The zero-point energy of springs on a graph of six sites and nine bonds

Each site has a position x and a momentum p = −i∂/∂x. Enclose the lowest eigenvalue E₀ of
  (a) 2H = Σ pᵢ² + 2x₁² + x₂² + 2x₃² + 2x₄² + 2x₅² + 2x₆² + (x₁ − x₂)² + 3(x₂ − x₃)² + 3(x₂ − x₄)² + 3(x₂ − x₅)² + 3(x₂ − x₆)² + 2(x₃ − x₄)² + 2(x₃ − x₆)² + 2(x₄ − x₅)² + 2(x₅ − x₆)²
  (b) 2H = Σ pᵢ² + 2x₁² + x₂² + 2x₃² + 2x₄² + 2x₅² + 2x₆² + (x₁ − x₂)² + (x₂ − x₃)² + (x₂ − x₄)² + (x₂ − x₅)² + (x₂ − x₆)² + 2(x₃ − x₄)² + 2(x₃ − x₆)² + 2(x₄ − x₅)² + 2(x₅ − x₆)²

Bounds are rounded outwards (lower ones down, upper ones up), and the rounded matrix W has its diagonal lowered where the proof needs it. Percentages come from the rounded numbers as printed.

(a) The potential is xᵀKx/2, with K = [[3, −1, 0, 0, 0, 0], [−1, 14, −3, −3, −3, −3], [0, −3, 9, −2, 0, −2], [0, −3, −2, 9, −2, 0], [0, −3, 0, −2, 9, −2], [0, −3, −2, 0, −2, 9]]. Dropping the springs gives E₀ ≥ 1/2 + 5√2/2 ≥ 4.0355, and a product of Gaussians gives E₀ ≤ ½Σ√Kᵢᵢ = 6 + √3/2 + √14/2 ≤ 8.7369. The exact answer is ½ tr √K, so let W be a rounded, symmetric √K. With A = ∇ + Wx and R = K − W², 2H = A†·A + ΣWᵢᵢ + xᵀRx. If R is diagonally dominant then R ⪰ 0, and ½ tr W is a lower bound. The energy of the state exp(−xᵀWx/2) exceeds that by ¼ tr(RW⁻¹), which is at most (tr R)/(4w) if W ⪰ w > 0.

Keeping only the diagonal and the bonds, take W = [[1.5, −0.2, 0, 0, 0, 0], [−0.2, 3.3, −0.5, −0.5, −0.5, −0.5], [0, −0.5, 2.6, −0.4, 0, −0.4], [0, −0.5, −0.4, 2.6, −0.4, 0], [0, −0.5, 0, −0.4, 2.6, −0.4], [0, −0.5, −0.4, 0, −0.4, 2.6]].
Then R = [[0.71, −0.04, −0.1, −0.1, −0.1, −0.1], [−0.04, 2.07, −0.45, −0.45, −0.45, −0.45], [−0.1, −0.45, 1.67, −0.17, −0.57, −0.17], [−0.1, −0.45, −0.17, 1.67, −0.17, −0.57], [−0.1, −0.45, −0.57, −0.17, 1.67, −0.17], [−0.1, −0.45, −0.17, −0.57, −0.17, 1.67]], whose diagonal dominates by 0.27, 0.23, 0.21, 0.21, 0.21, 0.21. So E₀ ≥ 7.6. Gershgorin's discs give w = 1.1, and E₀ ≤ 7.6 + 9.46/(4·1.1) = 9.75, which does not improve on the earlier upper bound.

Take W = [[1.66, −0.2, −0.02, −0.02, −0.02, −0.02], [−0.2, 3.52, −0.54, −0.54, −0.54, −0.54], [−0.02, −0.54, 2.84, −0.42, −0.12, −0.42], [−0.02, −0.54, −0.42, 2.84, −0.42, −0.12], [−0.02, −0.54, −0.12, −0.42, 2.84, −0.42], [−0.02, −0.54, −0.42, −0.12, −0.42, 2.84]].
Then R = [[0.2028, −0.0072, −0.0372, −0.0372, −0.0372, −0.0372], [−0.0072, 0.4032, −0.088, −0.088, −0.088, −0.088], [−0.0372, −0.088, 0.2752, −0.0072, 0.0368, −0.0072], [−0.0372, −0.088, −0.0072, 0.2752, −0.0072, 0.0368], [−0.0372, −0.088, 0.0368, −0.0072, 0.2752, −0.0072], [−0.0372, −0.088, −0.0072, 0.0368, −0.0072, 0.2752]], whose diagonal dominates by 0.0468, 0.044, 0.0988, 0.0988, 0.0988, 0.0988. So E₀ ≥ 8.27. Gershgorin's discs give w = 1.16, and E₀ ≤ 8.27 + 1.7068/(4·1.16) ≤ 8.6379.

Hence 8.27 ≤ E₀ ≤ 8.6379, a gap of 8.0% of the upper bound on what the springs add (8.6379 − 4.0355 = 4.6024). Numerically (uncertified) E₀ ≈ 8.4260, so the upper bound has 58% of the slack.

(b) Now K = [[3, −1, 0, 0, 0, 0], [−1, 6, −1, −1, −1, −1], [0, −1, 7, −2, 0, −2], [0, −1, −2, 7, −2, 0], [0, −1, 0, −2, 7, −2], [0, −1, −2, 0, −2, 7]]. Without springs, E₀ ≥ 1/2 + 5√2/2 ≥ 4.0355, and a product of Gaussians gives E₀ ≤ ½Σ√Kᵢᵢ = √3/2 + √6/2 + 2√7 ≤ 7.3823.

Keeping only the diagonal and the bonds, take W = [[1.5, −0.2, 0, 0, 0, 0], [−0.2, 2, −0.2, −0.2, −0.2, −0.2], [0, −0.2, 2.3, −0.4, 0, −0.4], [0, −0.2, −0.4, 2.3, −0.4, 0], [0, −0.2, 0, −0.4, 2.3, −0.4], [0, −0.2, −0.4, 0, −0.4, 2.3]].
Then R = [[0.71, −0.3, −0.04, −0.04, −0.04, −0.04], [−0.3, 1.8, −0.3, −0.3, −0.3, −0.3], [−0.04, −0.3, 1.35, −0.2, −0.36, −0.2], [−0.04, −0.3, −0.2, 1.35, −0.2, −0.36], [−0.04, −0.3, −0.36, −0.2, 1.35, −0.2], [−0.04, −0.3, −0.2, −0.36, −0.2, 1.35]], whose diagonal dominates by 0.25, 0.3, 0.25, 0.25, 0.25, 0.25. So E₀ ≥ 6.35. Gershgorin's discs give w = 1, and E₀ ≤ 6.35 + 7.91/(4·1) = 8.3275, which does not improve on the earlier upper bound.

Take W = [[1.6, −0.25, 0, 0, 0, 0], [−0.25, 2.35, −0.25, −0.25, −0.25, −0.25], [0, −0.25, 2.45, −0.4, −0.1, −0.4], [0, −0.25, −0.4, 2.45, −0.4, −0.1], [0, −0.25, −0.1, −0.4, 2.45, −0.4], [0, −0.25, −0.4, −0.1, −0.4, 2.45]].
Then R = [[0.3775, −0.0125, −0.0625, −0.0625, −0.0625, −0.0625], [−0.0125, 0.165, −0.025, −0.025, −0.025, −0.025], [−0.0625, −0.025, 0.605, −0.1825, 0.1075, −0.1825], [−0.0625, −0.025, −0.1825, 0.605, −0.1825, 0.1075], [−0.0625, −0.025, 0.1075, −0.1825, 0.605, −0.1825], [−0.0625, −0.025, −0.1825, 0.1075, −0.1825, 0.605]], whose diagonal dominates by 0.115, 0.0525, 0.045, 0.045, 0.045, 0.045. So E₀ ≥ 6.875. Gershgorin's discs give w = 1.1, and E₀ ≤ 6.875 + 2.9625/(4·1.1) = 2657/352 ≤ 7.5483, which does not improve on the earlier upper bound.

Hence 6.875 ≤ E₀ ≤ 7.3823, a gap of 15% of the upper bound on what the springs add (7.3823 − 4.0355 = 3.3468). Numerically E₀ ≈ 7.1832, so the lower bound has 61% of the slack.